Two-sided bounds on the π detachment energies of [CH₂CHCHCHCHCHO]⁻

C₆H₇O⁻ is the planar all-trans zigzag CH₂–CH–CH–CH–CH–CH–O, numbered 1 to 7 in that order. Its chain bonds lie in the yz plane at ±30° to +y, with the even atoms towards +z, and all its angles are 120°. It has C1–C2 = 1.37, C2–C3 = 1.44, C3–C4 = 1.40, C4–C5 = 1.42, C5–C6 = 1.42, C6–O7 = 1.25 and C–H = 1.09 Å. Ĥ is the Coulomb Hamiltonian of 8 π electrons (44 more are frozen) in 7 orbitals: π₁² π₂² π₃² π₄² of Hartree–Fock (RHF) in cc-pVDZ, and the 3 virtual π combinations closest to the STO-3G space. Its rounded integrals define a finite-basis problem, not the continuum one. Energies are in eV, with totals counted from E(RHF) = −306.109 Eh. The Fock levels are π₁ −9.03 (43% on O7), π₂ −7.66 (28% each on C2 and C3), π₃ −5.22 (28% on C1), π₄ −1.50 (32% each on C3 and C5), π₅ 9.94 (31% on C4), π₆ 13.54 (29% on C2) and π₇ 15.92 (26% on C4). Percentages are uncertified weights of orbitals on atoms and, below, of vectors in excitations i → a of the RHF determinant (only the largest are listed).

ψ is the lowest of 490 ¹A′ states (in Cs). Bound the vertical detachment energies I₁ ≤ I₂ ≤ …, counted within each symmetry, to ²A″ states of C₆H₇O in the same orbitals, with trial spaces of up to n + 1 holes and n particles (1h, 2h1p, …) and sharp floors under higher levels. Bounds are rounded outwards. Widths are taken from the printed bounds; other table entries, intermediate steps and diagnostics use unrounded values.

As exceptions, the intervals for I + ε and comparisons between bounds come from the printed numbers. In the tables, the Ritz value θ₁ is an upper bound, and so is rounded up.

A converged Temple bound fixes ψ's energy at −1.6231. Counted from there, Ritz values θ_j are upper bounds on I_j. Let W be the Gram matrix of their residuals, with W₁₁ = σ₁². Let β_m be level m + 1, rounded down after an untimed diagonalization and proved by a Cholesky factorization, so that I_(m+1) ≥ β_m. If θ_m < β_m, the eigenvalues of the m×m matrix θ_j δ_jk − W_jk/√((β_m − θ_j)(β_m − θ_k)) are lower bounds on I₁ to I_m (Lehmann; Temple for m = 1).

²A″ has 784 states, beginning with 83% π₄ hole, 56% π₃ hole, 44% π₂ hole and 46% π₁ hole, and β₁ = 3.34, β₂ = 5.11 and β₃ = 5.87. The bare π₄ hole has θ = 1.499 + 1.623, and 33% of its variance is from 2h1p terms; its largest part is 9.9% π₃ π₄ → π₅. At 3h2p, θ₁ = 0.712, θ₂ = 3.745, W₁₁ = 6.598, W₂₂ = 11.00 and |W₁₂| = 0.05025. Temple gives I₁ ≥ 0.712 − 6.598/(3.34 − 0.712) ≈ −1.80. For m = 2 the diagonal is 0.712 − 6.598/4.398 = −0.79 and 3.745 − 11.00/1.365 = −4.31, and the coupling 0.05025/√(4.398×1.365) = 0.0205, so I₁ ≥ −4.32 and I₂ ≥ −0.79.
space | size | ms | θ₁ | σ₁ | I₁ ≥ (m = 1) | I₁ ≥ (m = 2) | I₁ ≥ (m = 3) | I₂ without β₁ | I₃ without β₂
1h | 4 | 3 | 3.13 | 6.59 | −196 | – | – | ≤ 6.85 | ≤ 9.29
2h1p | 52 | 3 | 2.10 | 5.94 | −26.22 | −377 | – | [−9.60, 5.03] | ≤ 6.94
3h2p | 244 | 6 | 0.72 | 2.57 | −1.80 | −4.32 | −44.18 | [−0.79, 3.75] | [−0.56, 5.62]
4h3p | 540 | 24 | 0.58 | 1.65 | −0.41 | −0.03 | 0.05 | [1.78, 3.42] | [2.30, 5.19]
5h4p | 732 | 48 | 0.521 | 0.438 | 0.452 | 0.478 | 0.484 | [3.21, 3.36] | [4.56, 5.12]
6h5p | 780 | 59 | 0.5180 | 0.194 | 0.5047 | 0.5098 | 0.5109 | [3.332, 3.346] | [5.064, 5.112]
At 6h5p, m = 3 is 1.9 times as tight as Temple.

The best bounds, including those from β, compare with Koopmans' theorem (ε is the Fock level, as rounded) as follows, for the distinct tabulated levels enclosed to within 2 eV:
state | largest part | I | width/I | Koopmans' −ε | I + ε
1 ²A″ | 83% π₄ hole | [0.5109, 0.5180] | 1.4% | 1.50 | [−0.9891, −0.9820]
2 ²A″ | 56% π₃ hole | [3.34, 3.346] | 0.18% | 5.22 | [−1.880, −1.874]
3 ²A″ | 44% π₂ hole | [5.11, 5.112] | 0.039% | – | –